A lower bound from overlapping impurity models for a C₁₀H₁₀ hydrocarbon with one triangle in the Hubbard model

The molecule is C₁₀H₁₀, with the SMILES C=CC=CC1=C(C=C)C1=C. Its 10 carbons, numbered in that order, have one π orbital each, and the 10 bonds are 1–2–…–8, 9–10, 5–9 and 6–9. The Hamiltonian is H = −t Σ hᵢⱼ + U Σ nᵢ↑nᵢ↓, where hᵢⱼ = Σσ (c†ᵢσ cⱼσ + h.c.) hops along a bond. Here t = 1 and U = 1, so energies are in units of t.

We bound E₀, the lowest energy of this finite lattice model with 10 π electrons, by writing H as small impurity models plus free electrons.

Bounds are rounded outwards (lower ones down, upper ones up). Gaps and their percentages come from the printed numbers.

The Hückel levels are −2.467, −1.630, −1.128, −0.772, −0.213, 0.344, 0.857, 1.396, 1.726 and 1.887, so 10 free electrons close a shell below a gap of 0.557. The best determinant found gives −9.884 and a Lanczos vector of spin 0 over 63,504 determinants gives E₀ ≤ −10.087. The difference, 0.203, serves as the correlation energy.

Let P be the spin-summed density matrix of free electrons at a temperature τ. For τ = 0.2, the best of seven tried for single atoms, the chemical potential is 0.06 and the occupations, each rounded from its full value, are over 1.99 (×2), 1.99, 1.97, 1.60, 0.40, 0.04 and under 0.01 (×3). In P, atom i is tied to just one other orbital, its bath fᵢ ∝ Σ Pᵢⱼcⱼ over j ≠ i. Since n↑n↓ = 0.5(n − 1)² + 0.5(n − 1), we take from H, for each atom, the two-orbital piece 0.5(nᵢ − 1)² − vΣσ(c†ᵢσfᵢσ + h.c.) + a(nᵢ − 1) + b(Σσ f†ᵢσfᵢσ − 1), with fᵢ normalized. What remains has no interaction, and the lowest energies of all the parts add up to a lower bound, although the fᵢ overlap. A piece's lowest energy is taken over all electron numbers. Below, fᵢ is row i of 100P, rounded and without its smallest entries; v, a and b are tuned; and the slack is the piece's mean in the trial state less its bound.

atom | fᵢ ∝ | v | a | b | energy ≥ | slack
1 | 81c₂ − 28c₄ + 11c₆ − 7c₈ − 7c₁₀ + 6c₉ | 0.17 | −0.1 | −0.12 | −0.1722 | 0.042
2 | 81c₁ + 53c₃ − 12c₅ + 6c₁₀ − 3c₄ + 3c₇ | 0.47 | −0.19 | −0.21 | −0.7228 | 0.015
3 | 69c₄ + 53c₂ − 17c₆ + 11c₈ − 10c₉ + 9c₁₀ + 4c₅ | 0.23 | −0.15 | −0.18 | −0.2739 | 0.042
4 | 69c₃ + 55c₅ − 28c₁ − 15c₁₀ − 10c₇ − 7c₉ − 6c₆ + 4c₈ − 3c₂ | 0.29 | −0.04 | 0.03 | −0.3833 | 0.030
5 | 55c₄ + 55c₆ + 43c₉ − 20c₈ − 16c₁₀ − 12c₂ − 5c₇ + 4c₃ | 0.29 | 0.08 | −0.03 | −0.3858 | 0.040
6 | 55c₅ + 49c₇ + 45c₉ − 17c₃ − 15c₁₀ + 11c₁ − 6c₄ + 5c₈ | 0.24 | −0.04 | −0.16 | −0.2962 | 0.048
7 | 83c₈ + 49c₆ − 13c₁₀ − 10c₄ − 5c₅ − 5c₉ + 3c₂ | 0.51 | −0.07 | −0.06 | −0.8003 | 0.013
8 | 83c₇ − 20c₅ − 13c₉ + 11c₃ + 11c₁₀ − 7c₁ + 5c₆ + 4c₄ | 0.19 | −0.1 | −0.14 | −0.2054 | 0.038
9 | 74c₁₀ + 45c₆ + 43c₅ − 13c₈ − 10c₃ − 7c₄ + 6c₁ − 5c₇ | 0.66 | −0.49 | −0.52 | −1.0937 | 0.012
10 | 74c₉ − 16c₅ − 15c₄ − 15c₆ − 13c₇ + 11c₈ + 9c₃ − 7c₁ + 6c₂ | 0.24 | −0.03 | 0.25 | −0.3187 | 0.032

The 10 pieces add up to at least −4.6523. H's one-body matrix less theirs has eigenvalues e = −1.354, −0.612, −0.139, 0.159, 0.160, 0.165, 0.327, 0.919, 1.225 and 1.420, and the remainder is Σ e(n − 1) over those orbitals. With 10 electrons Σ e(n − 1) is at least −5.842, so E₀ ≥ −5.842 − 4.6523 = −10.4943. The 10 pieces' slacks add up to 0.312, which is 77% of the 0.4073 between this and the upper bound. The pieces take so much hopping that the gap at the Fermi level shrinks from 0.557 to almost nothing in the remainder.

With P unrounded, τ sets how far the baths reach. A piece can also be a bond with its baths (orthogonalized to it and each other), any one-body terms and tuned shares of U. Each bound is found and verified in about 0.2 s for atoms and 0.9 s for bonds, and gaps are shares of the correlation energy.

τ | neighbours' share of Σ Pᵢⱼ², i ≠ j | E₀ ≥ from 10 atoms | gap | E₀ ≥ from 10 bonds | gap
0.1 | 87% | −10.516 | 211% | −10.172 | 42%
0.2 | 91% | −10.485 | 196% | −10.209 | 60%
0.3 | 94% | −10.512 | 209% | −10.210 | 61%
0.5 | 97% | −10.618 | 262% | −10.201 | 56%
0.7 | 99% | −10.696 | 300% | −10.214 | 63%
1 | 99% | −10.761 | 332% | −10.236 | 73%
2 | 99.9% | −10.828 | 365% | −10.265 | 88%

At τ = 0.1, the 11 connected triples with their baths (up to six orbitals, 35 s) give E₀ ≥ −10.114, a gap of 13%. Without baths, the bounds and gaps are −12.232 (1057%) for atoms, −11.414 (654%) for bonds, −10.670 (287%) for triples and −10.359 (134%) for connected sets of four. At best, −10.114 ≤ E₀ ≤ −10.087. At other U, the best of those temperatures give:

U | best determinant | E₀ ≤ | τ | E₀ ≥ from atoms | gap | τ | E₀ ≥ from bonds | gap
0.5 | −11.150 | −11.200 | 0.1 | −11.318 | 236% | 0.1 | −11.227 | 54%
2 | −7.436 | −8.183 | 0.5 | −9.124 | 126% | 0.7 | −8.432 | 33%
4 | −4.314 | −5.560 | 1 | −7.032 | 118% | 1 | −5.934 | 30%
8 | −2.229 | −3.160 | 2 | −4.506 | 145% | 2 | −3.471 | 33%